One electron on the bare nuclei of CH₂OS₂ (SMILES O=C(S)S)

The 6 nuclei of CH₂OS₂ are fixed by this idealized Z-matrix, in bohr and degrees:
O1
C2 O1 2.3
S3 C2 3.3 O1 122
S4 C2 3.3 O1 122 S3 180
H5 S3 2.55 C2 95 O1 0
H6 S4 2.55 C2 95 O1 0
One nonrelativistic electron in ℝ³ has H = −½Δ − Σ Zᵢ/rᵢ in atomic units. We enclose the deepest levels of this ion, CH₂OS₂⁴⁷⁺.

Bounds are rounded outwards (lower ones down, upper ones up). Percentages come from the printed numbers.

Near a nucleus Z, the other 5 attract by Φ + U₁ + U₂ + …, where the multipole Uₗ has the angular mean square (Mₗrˡ)²/(2l+1), so M₁ is the field. Its 1s level should be near e = −Z²/2 − Φ. Distances are shown rounded, but all sums use them unrounded.
S3 and S4: Φ = 8/4.92 + 6/3.3 + 16/5.60 + 1/2.55 + 1/7.42 ≈ 6.829, so e ≈ −134.829. The fields at S3, 0.55 from C2, 0.51 from S4, 0.33 from O1, 0.15 from H5 and 1 more, combine to M₁ = 1.29; M₂ = 0.261 and M₃ = 0.070.

Cutting space into disjoint balls and their exterior, with Neumann conditions, lowers every level. For a nucleus alone in a ball of radius d, the slopes of hydrogen's regular s and p solutions at Zd give floors, in units of Z²: S (d = 0.9) has its first two levels above −0.501×256 and −0.127×256; O (d = 0.6) has no level under −0.509×64; C (d = 0.7) has no level under −0.522×36; H (d = 0.5) has no level under −3.056. In O1's ball the others attract by at most Σ Z/(distance − 0.6) ≈ 6/1.7 + 2×16/4.32 + 2×1/4.18, which rounds up to 11.5. The exterior's potential is harmonic, so it is lowest on some ball's surface. For each ball, here are that attraction, the floors under its first two levels, and the floor under the potential on its surface.
ball | others | first | second | surface
O1 | 11.5 | −44.1 | – | −24.9
C2 | 17.9 | −36.7 | – | −26.5
S3, S4 | 8.7 | −137.0 | −41.3 | −26.5
H5 (the worst H) | 13.7 | −16.8 | – | −15.7
So at most 2 levels lie under ρ = −44.1, set by O1's first level, and the ground energy is at least −137, against −1152 for the united atom. The balls tried give no ρ a full hartree above the 1s levels of C and O, so those aren't enclosed.

With that count, Temple's lower bound lies about σ²/(−44.1 − e) under the energy of a trial function with variance σ². A plain 1s has σ² ≈ M₁²/Z² + 9M₂²/2Z⁴ + 45M₃²/Z⁶. The factor 1 + Σ Uₗ(1/(lZ²) + r/((l+1)Z)), over l ≤ L, cancels those multipoles and gains about 9M₁²/4Z⁴ + 15M₂²/2Z⁶ + 525M₃²/8Z⁸.
S3 and S4: σ² ≈ 1.29²/256 + 0.261²/14564 + 0.070²/372827 ≈ 0.0065, and with every remainder bounded it is at most 0.0066, costing 0.0066/90.7 = 7.3×10⁻⁵. Polarizing gains 5.7×10⁻⁵ + 3.0×10⁻⁸ + 7.5×10⁻¹¹, and leaves σ² ≤ 5.1×10⁻⁶, 3.9×10⁻⁸, 2.4×10⁻⁸ for L = 1, 2, 3.

Lehmann's method treats the 2 functions together: if (H−λ)(H−ρ) is negative on the span of m of them, m levels lie between λ and ρ. Terms between sites are bounded by Cauchy–Schwarz. This and Ritz's upper bounds take 0.1 s of interval arithmetic. The table has each level's enclosure without polarization, its widths before rounding as L grows, and the best enclosure.
level | near | L=0 | widths at L=1, 2, 3 | best | width/Φ
1 | S3/S4 | [−134.829274, −134.829201] | 6×10⁻⁸, 4×10⁻¹⁰, 2×10⁻¹⁰ | [−134.829258572, −134.829258570] | 3×10⁻⁸%
2 | S3/S4 | [−134.829274, −134.829201] | 6×10⁻⁸, 4×10⁻¹⁰, 2×10⁻¹⁰ | [−134.829258572, −134.829258570] | 3×10⁻⁸%

S3 and S4, 5.60 apart, have an element of H − e of at most 2×10⁻¹⁶ between their functions. Levels 1 and 2 aren't resolved, and differ by at most 2.0×10⁻⁹. The balls' −137 was 1.6% too low.